The dipole moment μ_y of 3-nitroaniline from energy bounds alone

3-Nitroaniline, C₆H₆N₂O₂, has the SMILES Nc1cccc([N+](=O)[O-])c1, whose order numbers its heavy atoms. It is held planar, with these (y, z) in Å: N1 (1.57, 2.09), C2 (0.59, 1.13), C3 (−0.78, 1.48), C4 (−1.77, 0.50), C5 (−1.44, −0.86), C6 (−0.08, −1.19), N7 (0.30, −2.61), O8 (1.50, −2.88), O9 (−0.60, −3.45), C10 (0.93, −0.24), H on N1 (2.54, 1.85), H on N1 (1.33, 3.07). The other hydrogens lie on the outer bisectors, with C–H = 1.09 Å. Ĥ is the Coulomb Hamiltonian of 10 of its 12 valence π electrons (62 electrons in all are frozen) in 8 orbitals: π₂² π₃² π₄² π₅² π₆² of Hartree–Fock (RHF) in 6-31G, and the lowest 3 of the 4 virtual π combinations closest to the STO-3G space. Its rounded integrals define a finite-basis problem, not the continuum one. Energies are in mEh, with totals counted from E(RHF) = −488.983 Eh. The Fock levels are π₂ −563 (28% on C2), π₃ −475 (41% on N1), π₄ −439 (51% on O9), π₅ −376 (27% each on C3 and C4), π₆ −312 (25% each on C5 and N1), π₇ 92 (31% on N7), π₈ 212 (33% on C4) and π₉ 230 (25% on C6). Percentages are uncertified weights of orbitals on atoms and, below, of vectors in excitations i → a of the RHF determinant (only the largest are listed).

ψ is the lowest of 1176 ¹A′ states (in Cs), and A is the dipole moment μ_y, Σqy over all charges q, about the centre of nuclear charge (in D). Operators are projected on these states. Enclose ⟨A⟩ in ψ from the concavity of the lowest energy of Ĥ + λA, using a sharp floor under the second level and these trial states, found anew at each λ in fixed orbitals: configuration interaction truncated by excitation rank. Bounds are rounded outwards. Widths are taken from the printed bounds; other table entries, intermediate steps and diagnostics use unrounded values.

As exceptions, the worked example's bounds on ⟨A⟩, its δ, each λ* and ratios quoted in the text come from the printed numbers. The Ritz bound U is rounded up, and Temple's L down.

Shell by shell, RHF gives 2.959 (frozen electrons) − 2×1.675 (π₂) − 2×0.669 (π₃) − 2×1.756 (π₄) + 2×2.720 (π₅) − 2×0.248 (π₆) ≈ −0.30. A's spectrum lies between A₋ = −27.2 and A₊ = 38.2. With ψ as a trial state, the lowest ¹A′ level of Ĥ + λ(A + 0.3) obeys E₀(λ) ≤ E₀(0) + λ(⟨A⟩ + 0.3). So ⟨A⟩ is enclosed by a Ritz bound U ≥ E₀(0) and Temple's L = E − σ²/(β − E) ≤ E₀(±λ), where E and σ are a trial state's mean energy and spread. β is the second level (at λ = 0, 68% π₆ → π₇) rounded down, and is proved by an untimed Cholesky factorization after lifting the lowest state. λ is in mEh per D.

CISDT (466 functions) has U = −72.1. At λ = 20, L = −118.46 − 60.681²/(98 + 118.46) ≈ −135.5, so ⟨A⟩ ≥ −0.3 + (−135.5 + 72.1)/20 ≈ −3.5. At λ = −10, L = −85.98 − 71.686²/(154 + 85.98) ≈ −107.4, so ⟨A⟩ ≤ −0.3 + (−72.1 + 107.4)/10 ≈ 3.3.
λ | E | σ | β | L | ⟨A⟩
−50 | −418.6 | 65.0 | −271 | −447.2 | ≤ 7.3
−20 | −125.9 | 62.1 | 101 | −142.9 | ≤ 3.3
−10 | −86.0 | 71.7 | 154 | −107.4 | ≤ 3.3
−5 | −75.9 | 75.0 | 167 | −99.1 | ≤ 5.1
−2 | −72.9 | 75.9 | 171 | −96.6 | ≤ 12.0
0 | −72.2 | 76.1 | 171 | −96.0 | –
5 | −74.7 | 74.8 | 166 | −98.0 | ≥ −5.5
10 | −83.3 | 71.3 | 152 | −105.0 | ≥ −3.6
20 | −118.5 | 60.7 | 98 | −135.5 | ≥ −3.5
50 | −362.3 | 55.2 | −242 | −387.7 | ≥ −6.7

Summed over excited states, the uncertified curvature −E₀″(0) is χ = 2×1.51²/248 (68% π₆ → π₇) + 2×2.92²/411 (33% π₅ → π₈) + 2×4.50²/425 (26% π₄ → π₇) + 2×2.11²/450 (14% π₄ π₅ → π₇ π₉) + … ≈ 0.239. If the uncertainty δ = U − L(0) = 23.9 and χ stayed constant, ±λ would give a width of 2δ/λ + χλ, which is least, 6.8, at λ* = √(47.8/0.239) ≈ 14. Of the actual 6.8, rounding aside, about 53% comes from curvature, 37% from the errors of L and the rest from the error of U.

For each trial space, trying round λ in a range set by λ*, the excitation gap and A's spread, and with the width in units of 0.110, the distance from RHF's −0.295 to the uncertified true −0.185:
trial | dimension | ms each | δ | λ* | best λ tried | lower | upper | width
RHF | 1 | <0.1 | 330 | 53 | ±10 | A₋ | A₊ | 590
CISD | 136 | 1 | 28 | 15 | ±10 | −4.9 | 4.6 | 86
CISDT | 466 | 12 | 24 | 14 | 20, −10 | −3.5 | 3.3 | 62
CISDTQ | 901 | 88 | 0.98 | 2.9 | ±2 | −1.0 | 0.6 | 15
CISDTQ5 | 1126 | 150 | 0.47 | 2.0 | ±2 | −0.66 | 0.29 | 8.6

From CISDT to CISDTQ5, δ shrinks 51-fold and the width 7.2-fold. Every interval contains the RHF value, −0.295, so the direction of the correlation shift is not decided. The sign of ⟨A⟩ is left open. Of the uncertified shift, 0.110, changes of occupation (chiefly π₄ −0.105, π₅ −0.047, π₇ +0.110, π₈ +0.051 and π₉ +0.051) supply 0.206. The other −0.096 is off-diagonal, A_pq times the density matrix, with its largest terms from π₃–π₆ (2×4.49×(−0.0163) ≈ −0.15), π₆–π₉ (2×3.11×(−0.0114) ≈ −0.071) and π₆–π₇ (2×2.01×0.0176 ≈ 0.071).